A spin glass with local fields on the square lattice, repeating every 20 sites

The infinite square lattice consists of the integer points (x, y), with metric R² = x² + y². Spins σ = ±1 have H = −Σ J σσ′ − Σ η σ, with bonds on the pairs at R² = 1. The couplings have periods (5,0) and (0,4). Counting x from 0 along each row, the rows y = 0 to 3 of a cell are abcde, fghij, klmno, pqrst. Two letters name a bond, which may cross into the next cell. Unless listed, J = 1 and η = 0.

Sample 1: J = −1 on fk, pt, st; η = −1 on n, r; η = 1 on k, s; η = −2 on a; η = 2 on f.
Sample 2: J = −1 on ab, ae, af, in, jo, no, pt; η = −1 on e; η = 1 on l, o, q; η = 2 on j.
Sample 3: J = −1 on fg, no, ns; η = −1 on c, d; η = −2 on h, i, l; η = 2 on a, p, r.
Sample 4: J = −1 on af, bg, cd, di, gh, hm, in, ot; η = 1 on b; η = −2 on c.

Bound each sample's ground-state energy per cell, E₀, over all configurations of the infinite lattice.

Per cell, E = −S + 2W, where S is the sum of the strengths |J| and |η|, and W is that sum over the broken (positive) terms. A loop with a negative product of J, or a path [a…b] with a negative product of J and its two end fields, must break one of these terms. If such loops and paths are weighted so that those through each term add to at most its strength, their total weight is at most W. Those tried here repeat no letter, paths have at most 6 terms, and loops must close in the infinite lattice.

Sample 1 has S = 48. Its shortest candidates have 3 terms ([af], [fk], [ns], [rs]), and the best weights give W ≥ 3. Breaking af, fk, s in every cell (a single letter is a field) would pay for these, but gives aetp no break. Allowing up to 4, 5 terms (12, 27 candidates) gives 6, 7.
The certificate puts weight 1 on [af], [rs], aetp, fjok, nots, [abgf], [klmn]. So E₀ ≥ −48 + 2·7 = −34.
Setting σ = +1 on the whole cell breaks fk, pt, st, a, n, r, so W = 7 and E₀ = −34. The shortest loops and paths proved 43% of W. A ground state can break terms with spare strength only at zero density, and here these are bc, bq, cd, ch, cr, de, di, ds, ej, gh, gl, hi, hm, ij, in, kp, lq, mr, pq, qr.

Sample 2 has S = 46. Its shortest candidates have 3 terms ([ej], [jo]), and the best weights give W ≥ 2. Breaking ej, jo in every cell would pay for these, but gives abqp no break. Allowing up to 4, 5, 6 terms (9, 15, 59 candidates) gives 5, 5, 6.
The certificate puts weight 1 on fjok, hinm, nots, [edij], abqlkp, [jetpq]. So E₀ ≥ −46 + 2·6 = −34.
Setting σ = −1 only on a, n breaks ap, jo, mn, ns, pt, e, so W = 6 and E₀ = −34. The shortest loops and paths proved 33% of W. Strength is spare on ae, af, bc, bg, cd, ch, cr, ds, fg, gh, gl, lm, mr, qr, rs, l, o.

Sample 3 has S = 54. Its shortest candidate has 3 terms ([cr]), and the best weights give W ≥ 1. Breaking cr in every cell would pay for it, but gives abgf no break. Allowing up to 4, 5 terms (15, 42 candidates) gives 7, 9.
The certificate puts weight 1 on fglk, ijon, mnsr, [hcr], [lqr], [abgh], [aedi], [cbqp], [dstp]. So E₀ ≥ −54 + 2·9 = −36.
Setting σ = −1 on the whole cell breaks fg, no, ns, a, p, r, so W = 9 and E₀ = −36. The shortest loops and paths proved 11% of W. Strength is spare on af, ap, cd, ej, et, fj, hi, hm, ko, kp, lm, ot, i, l.

Sample 4 has S = 43. Its shortest candidate has 3 terms ([bc]), and the best weights give W ≥ 1. Breaking bc in every cell would pay for it, but gives aejf no break. Allowing up to 4, 5, 6, 8 terms (7, 9, 25, 81 candidates) gives 5, 5, 16/3, 6.
The certificate puts weight 1 on [bc], aejf, ijon, kotp, bghidsrq, cdetsnmr. So E₀ ≥ −43 + 2·6 = −31.
Setting σ = −1 only on c, h, i breaks af, bc, bg, cr, ij, ot, so W = 6 and E₀ = −31. The shortest loops and paths proved 17% of W. Strength is spare on ab, ap, ch, fg, fk, gl, hm, kl, lm, lq, pq, c.

All this took 0.3 s, with the cell's loops and paths already listed.